Deep tunnelling of SiD₃ in bromodisilane

The SiD₃ group of bromodisilane (SMILES [SiH3][SiH2]Br) turns about its Si–Si bond. In cm⁻¹, on 2π-periodic functions,

H = −1.62 d²/dφ² + V, V = 426(1 − cos 3φ)/2 + 3(1 − cos 6φ)/2.

V was fitted to MP2/def2-TZVP energies along a relaxed scan, and F = 1.62 comes from the reduced moment of inertia; the rounded numbers define H.

The ground state, of energy E₀, has period 2π/3. The lowest level whose state gains a phase exp(2πi/3) over that angle lies higher by δ. Bound δ without subtracting two energies. All claims are about this model, not about experiment.

Bounds on E₀, δ and the integrals M and R are rounded outwards (lower ones down, upper ones up), but the tabulated q± and ψ± to the nearest. Ratios, percentages and bounds on δ come from the printed numbers.

Put θ = 3φ, let ψ be the ground state, and write M = ∫ψ² dθ and R = ∫ψ⁻² dθ over one period. Write the other state as fψ, with f(θ + 2π) = exp(2πi/3)f(θ). Then δ = min 14.58∫ψ²|f′|²/∫ψ²|f|². Over any period f changes by √3|f|, so by Cauchy–Schwarz 3|f|² ≤ R∫ψ²|f′|², and δ ≥ 43.74/(MR). Since 4·3 < 426, V rises all the way from θ = 0 to π, and ψ falls. Now try f = 1 + (exp(2πi/3) − 1)t, with t(θ) = R⁻¹∫₀^θ ψ⁻². It has |f|² = 1 − 3t(1 − t), and ψ²t ≤ θ/R up to π, so ∫ψ²|f|² ≥ M − 3π²/R and δ ≤ 43.74/(MR − 3π²).

A rough E₀ is enough. With c = cos θ, exp(2.6c) has local energy 117.4392 − 175.092c + 95.5608c² ≥ 37.2, which is Barta's lower bound. The state cos^10(θ/2) has ⟨c⟩ = 10/11 and energy 14.58·10²/76 + 426/22 + 3·21/(11·12) ≈ 19.18 + 19.36 + 0.48. So 37.2 ≤ E₀ ≤ 39.1.

Start at the barrier top with ψ = 1, ψ′ = 0, and follow ψ″ = qψ, q = (V − E₀)/14.58, into the well. By Sturm's comparison a larger q makes ψ larger. On 6 steps of 30°, use q₊ = (max V − 37.2)/14.58 or q₋ = (min V − 39.1)/14.58, with values of ψ± at each step's end:

θ | V | q₋ | q₊ | ψ₋ | ψ₊
180° to 150° | 426.0 to 398.2 | 24.63 | 26.67 | 6.76 | 7.50
150° to 120° | 398.2 to 321.8 | 19.39 | 24.76 | 71.6 | 103
120° to 90° | 321.8 to 216.0 | 12.13 | 19.52 | 501 | 1110
90° to 60° | 216.0 to 108.8 | 4.777 | 12.26 | 2000 | 7810
60° to 30° | 108.8 to 29.3 | −0.6731 | 4.907 | 4150 | 31500
30° to 0° | 29.3 to 0.0 | −2.682 | −0.5428 | held | 66500

The first entries are cosh(4.963π/6) and cosh(5.164π/6). ψ₋ is held constant from the step on which it would turn down, since the true ψ keeps rising. Integrating exactly, M ≤ 2∫ψ₊² ≤ 3.09×10⁹ and R ≤ 2∫ψ₋⁻² ≤ 0.404, which already proves δ ≥ 3.50×10⁻⁸ cm⁻¹. The table refines the steps, and its starred rows use 38.95 ≤ E₀ ≤ 38.951, from 13 plane waves and a Schur complement.

steps | M | R | δ | upper/lower | time
6 | [3.02×10⁷, 3.09×10⁹] | [0.387, 0.404] | [3.50×10⁻⁸, 3.75×10⁻⁶] | 110 | <1 ms
20 | [1.76×10⁸, 7.48×10⁸] | [0.3877, 0.3907] | [1.49×10⁻⁷, 6.42×10⁻⁷] | 4.3 | 3 ms
100 | [3.05×10⁸, 4.44×10⁸] | [0.3881, 0.3895] | [2.52×10⁻⁷, 3.70×10⁻⁷] | 1.47 | 8 ms
500 | [3.39×10⁸, 4.00×10⁸] | [0.3882, 0.3893] | [2.80×10⁻⁷, 3.33×10⁻⁷] | 1.19 | 40 ms
2500 | [3.47×10⁸, 3.91×10⁸] | [0.38827, 0.38926] | [2.87×10⁻⁷, 3.25×10⁻⁷] | 1.13 | 200 ms
2500* | [3.502×10⁸, 3.541×10⁸] | [0.389162, 0.389176] | [3.173×10⁻⁷, 3.210×10⁻⁷] | 1.012 | 200 ms
20000* | [3.5188×10⁸, 3.5238×10⁸] | [0.3891681, 0.3891703] | [3.1895×10⁻⁷, 3.1941×10⁻⁷] | 1.0014 | 1.4 s

At 2500 steps the rough E₀ accounts for 90% of ln(upper/lower). In the end E₀ is known to 0.001 cm⁻¹ and δ to 4.6×10⁻¹⁰, or 0.14% of itself; subtraction would need both levels to 12 digits (uncertified, it gives 3.1919×10⁻⁷). Half a tunnelling period of the SiD₃ group in bromodisilane is about 5.2×10⁻⁵ s. Mathieu's deep-well formula 87.48·√(2/π)·s^(3/4)·exp(−4√s), with s = 426/14.58 ≈ 29.2181 and the term 3(1 − cos 6φ)/2 ignored, gives 3.57×10⁻⁷, or 1.12 times the lower bound.

Gaps and ratios use the printed bounds unless stated. Intermediate decimals and uncertified values are each rounded from full precision. The final bounds are the row with 20000 steps, and the worked staircase is the first row.